Symmetry sectors of the t–J model on the complete graph of five sites

The bonds ⟨ij⟩ are 1–2, 1–3, 1–4, 1–5, 2–3, 2–4, 2–5, 3–4, 3–5, 4–5. N electrons, at most one to a site, hop with amplitude −t and interact by Σ J(Sᵢ·Sⱼ − nᵢnⱼ/4). Enclose the lowest eigenvalue E₀, and find its symmetry, for
  (a) N = 2; t = 3; J = 2
  (b) N = 2; t = −1; J = 4
  (c) N = 2; t = 1; J = 1

(a) Label an empty site 0, and order the creation operators by site, ↑ before ↓. A symmetry relabels them, and reordering gives a sign. Take Sᶻ = 0, which every multiplet has. Split the 20 states by their signs under the site swap (1 2)(3 4), the site swap (1 3)(2 4) and ↑ ↔ ↓. In a sector, the amplitudes of a few configurations fix the rest, and each row below gives Hψ at one of them.

Sector (+ + +), on ↑000↓: one level, −9.

Sector (+ + −), on ↑↓000, ↑0↓00, ↑00↓0, ↑000↓: [[−2, −6, −6, −6], [−6, −2, −6, −6], [−6, −6, −2, −6], [−3, −3, −3, −11]]. Its characteristic polynomial is x⁴ + 17x³ − 84x² − 400x + 1600 = (x − 4)²(x + 5)(x + 20). The lowest root is −20.

Sector (+ − +), on ↑0↓00, ↑00↓0, ↑000↓: [[0, −6, −6], [−6, 0, −6], [−3, −3, 3]]. Each diagonal entry, less the sizes of the rest of its row, gives the start of a Gershgorin disc: −12, −12, −3. So no level is below −12.

Sector (+ − −), on ↑↓000, ↑000↓: [[−2, −6], [−3, 1]]. Gershgorin's discs start at −8, −2. So no level is below −8.

Sector (− + +), on ↑↓000, ↑00↓0, ↑000↓: [[0, −6, −6], [−6, 0, −6], [−3, −3, 3]]. Gershgorin's discs start at −12, −12, −3. So no level is below −12.

Sector (− + −), on ↑0↓00, ↑000↓: [[−2, −6], [−3, 1]]. Gershgorin's discs start at −8, −2. So no level is below −8.

Sector (− − +), on ↑↓000, ↑0↓00, ↑000↓: [[0, −6, −6], [−6, 0, −6], [−3, −3, 3]]. Gershgorin's discs start at −12, −12, −3. So no level is below −12.

Sector (− − −), on ↑00↓0, ↑000↓: [[−2, −6], [−3, 1]]. Gershgorin's discs start at −8, −2. So no level is below −8.

So E₀ = −20, in sector (+ + −). Every level of the other sectors is at least 8.00 higher. Under ↑ ↔ ↓, total spin S has the sign (−1)^(N/2 − S), and only S = 0 and 1 occur. The spin is 0.

(b) Split the 20 states by their signs under the site swap (1 2)(3 4), the site swap (1 3)(2 4) and ↑ ↔ ↓.

Sector (+ + +), on ↑000↓: one level, 3.

Sector (+ + −), on ↑↓000, ↑0↓00, ↑00↓0, ↑000↓: [[−4, 2, 2, 2], [2, −4, 2, 2], [2, 2, −4, 2], [1, 1, 1, −1]]. Its polynomial is x⁴ + 13x³ + 42x² − 36x − 216 = (x − 2)(x + 3)(x + 6)². The lowest root is −6.

Sector (+ − +), on ↑0↓00, ↑00↓0, ↑000↓: [[0, 2, 2], [2, 0, 2], [1, 1, −1]]. Gershgorin's discs start at −4, −4, −3. So no level is below −4.

Sector (+ − −), on ↑↓000, ↑000↓: [[−4, 2], [1, −5]]. Its polynomial is x² + 9x + 18 = (x + 3)(x + 6). The lowest root is −6.

Sector (− + +), on ↑↓000, ↑00↓0, ↑000↓: [[0, 2, 2], [2, 0, 2], [1, 1, −1]]. Gershgorin's discs start at −4, −4, −3. So no level is below −4.

Sector (− + −), on ↑0↓00, ↑000↓: [[−4, 2], [1, −5]]. Its polynomial is that of (+ − −).

Sector (− − +), on ↑↓000, ↑0↓00, ↑000↓: [[0, 2, 2], [2, 0, 2], [1, 1, −1]]. Gershgorin's discs start at −4, −4, −3. So no level is below −4.

Sector (− − −), on ↑00↓0, ↑000↓: [[−4, 2], [1, −5]]. Its polynomial is that of (+ − −).

So E₀ = −6, in sectors (+ + −), (+ − −), (− + −) and (− − −). Every level of the other sectors is at least 2.00 higher. A bound from the fully symmetric sector alone would have been false.

(c) Split the 20 states by their signs under the site swap (1 2)(3 4), the site swap (1 3)(2 4) and ↑ ↔ ↓.

Sector (+ + +), on ↑000↓: one level, −3.

Sector (+ + −), on ↑↓000, ↑0↓00, ↑00↓0, ↑000↓: [[−1, −2, −2, −2], [−2, −1, −2, −2], [−2, −2, −1, −2], [−1, −1, −1, −4]]. Its polynomial is x⁴ + 7x³ − 3x² − 19x + 14 = (x − 1)²(x + 2)(x + 7). The lowest root is −7.

Sector (+ − +), on ↑0↓00, ↑00↓0, ↑000↓: [[0, −2, −2], [−2, 0, −2], [−1, −1, 1]]. Gershgorin's discs start at −4, −4, −1. So no level is below −4.

Sector (+ − −), on ↑↓000, ↑000↓: [[−1, −2], [−1, 0]]. Gershgorin's discs start at −3, −1. So no level is below −3.

Sector (− + +), on ↑↓000, ↑00↓0, ↑000↓: [[0, −2, −2], [−2, 0, −2], [−1, −1, 1]]. Gershgorin's discs start at −4, −4, −1. So no level is below −4.

Sector (− + −), on ↑0↓00, ↑000↓: [[−1, −2], [−1, 0]]. Gershgorin's discs start at −3, −1. So no level is below −3.

Sector (− − +), on ↑↓000, ↑0↓00, ↑000↓: [[0, −2, −2], [−2, 0, −2], [−1, −1, 1]]. Gershgorin's discs start at −4, −4, −1. So no level is below −4.

Sector (− − −), on ↑00↓0, ↑000↓: [[−1, −2], [−1, 0]]. Gershgorin's discs start at −3, −1. So no level is below −3.

So E₀ = −7, in sector (+ + −). Every level of the other sectors is at least 3.00 higher. The spin is 0.